Ground-state bootstrap of two coupled Kerr oscillators with one-photon driving

Bosonic modes a and b have, with no cut-off on the number of quanta,
  H = a†²a² − 4a†a − (a† + a) + 0.5b†²b² − b†b + (a†b + b†a).
Bound its lowest eigenvalue E₀ on both sides.

Bounds, including derived ones, are rounded outwards (lower ones down, upper ones up). Widths and growth factors come from the printed numbers.

Means are taken in a ground state, averaged over complex conjugation, so they are real. The equations of motion are
  [a, H] = 2a†a² − 4a + b − 1
  [b, H] = b†b² + a − b
Stationarity, ⟨[O, H]⟩ = 0, gives
  O = a: 2⟨a†a²⟩ − 4⟨a⟩ + ⟨b⟩ − 1 = 0
  O = b: ⟨b†b²⟩ + ⟨a⟩ − ⟨b⟩ = 0
  O = a²: 4⟨a†a³⟩ − 6⟨a²⟩ + 2⟨ab⟩ − 2⟨a⟩ = 0
  O = a†b: −2⟨a†b†a²⟩ + ⟨b†²ab⟩ + ⟨a†a⟩ + 3⟨b†a⟩ − ⟨b†b⟩ + ⟨b⟩ = 0
  O = ab: 2⟨a†a²b⟩ + ⟨b†ab²⟩ + ⟨a²⟩ − 5⟨ab⟩ + ⟨b²⟩ − ⟨b⟩ = 0
No operator lowers the ground energy, so ⟨O†[H, O]⟩ ≥ 0:
  O = a: −2⟨a†²a²⟩ + 4⟨a†a⟩ − ⟨b†a⟩ + ⟨a⟩ ≥ 0
  O = a†: 2⟨a†²a²⟩ + ⟨b†a⟩ − ⟨a⟩ − 4 ≥ 0
  O = b: −⟨b†²b²⟩ − ⟨b†a⟩ + ⟨b†b⟩ ≥ 0
  O = b†: ⟨b†²b²⟩ + ⟨b†a⟩ + ⟨b†b⟩ − 1 ≥ 0
  O = a†a: −⟨b†a⟩ + ⟨a⟩ ≥ 0
  O = a†b: 2⟨a†²b†a²b⟩ − ⟨a†b†²ab²⟩ − ⟨a†b†a²⟩ + ⟨a†b†ab⟩ + ⟨b†²ab⟩ − ⟨b†²b²⟩ − ⟨b†ab⟩ − ⟨b†a⟩ − 3⟨b†b⟩ ≥ 0

For a short certificate, H equals −13.94 + v†Gv, where the positive pivots of G's Gaussian elimination show that it is a sum of squares:
  v = (b†b, a†a, b, a, b†, a†, 1), G = [0.5, 0, −0.2184, −0.1222, 0.2184, 0.1222, −1.24; 0, 1, 0.2803, 0.4587, −0.2803, −0.4587, −3.116; −0.2184, 0.2803, 0.7461, 0.7625, 0, 0.0187, −0.528; −0.1222, 0.4587, 0.7625, 0.8972, −0.0187, 0, −1.5; 0.2184, −0.2803, 0, −0.0187, 0.2339, 0.2375, 0.3096; 0.1222, −0.4587, 0.0187, 0, 0.2375, 0.3348, 0.9587; −1.24, −3.116, −0.528, −1.5, 0.3096, 0.9587, 13.3713], pivots ≈ 0.50, 1.0, 0.57, 0.068, 0.0044, 0.0037, 0.059
So E₀ ≥ −13.94.

By themselves, squares O†O with O above degree 2 add nothing, since their leading terms can't cancel. They count in the rows that impose both ⟨O†O⟩ ≥ 0 and ⟨O†[H, O]⟩ ≥ 0. The table has the least and greatest ⟨H⟩ that the constraints allow, for all O up to a degree, from exactly checked semidefinite duals. The width between them is relative to 2.13, the best upper bound's gain over the best coherent state, whose energy is about −11.456.

constraints | free moments | lower | upper | width | seconds
squares only | 37 | −13.604 | none | — | 0.05
both, degree 2 | 51 | −13.604 | −9.03 | 2.1 | 0.1
both, degree 3 | 120 | −13.58961 | −13.541 | 0.023 | 2
both, degree 4 | 228 | −13.58945496 | −13.589374 | 3.8×10⁻⁵ | 30

A trial state with 30 oscillator states a mode gives E₀ ≤ −13.58945462. With constraints left out at degree 3, each bound's distance from the opposite end of the best interval, [−13.58945496, −13.58945462], grows by the factor in brackets:

restriction | lower | upper
O above degree 2 only annihilates | −13.5982 (×56) | −9.32 (×88)
O above degree 2 has at most one creation operator | −13.5935 (×26) | −11.68 (×39)
no O above degree 2 mixes modes | −13.5916 (×14) | −12.52 (×22)
⟨O†[H, O]⟩ ≥ 0 only to degree 2, stationarity kept | −13.5908 (×8.7) | −11.93 (×34)
⟨O†O⟩ only to degree 2 | −13.5978 (×54) | −13.36 (×4.7)

With ⟨H⟩ at most the trial state's energy, the constraints bound other means, beside uncertified values.

mean of | certified at degree 3 | an optimum with squares only
a†a | [3.10906, 3.10944] | 3.11
b†b | [2.44775, 2.44817] | 2.45
a†²a² | [7.4682, 7.4702] | 7.45
a† + a | [3.18405, 3.18467] | 3.17
a†² + a² | [3.71366, 3.71458] | 3.65
a†b + b†a | [−5.19343, −5.19255] | −5.19
a†b† + ab | [−3.8539, −3.8526] | −3.79
a†b†ab | [7.2261, 7.2280] | 7.24

The best coherent state, rounded to a = 1.7 and b = −1.5, gives E₀ ≤ −11.426. The ratio ⟨a†²a²⟩/⟨a†a⟩² is in [0.7724, 0.7729], so the number distribution is narrower than Poisson's. The variance of a + a† is in [0.7896, 0.7953], below the vacuum's 1. The covariance of a†a and b†b is negative, in [−0.3864, −0.3822].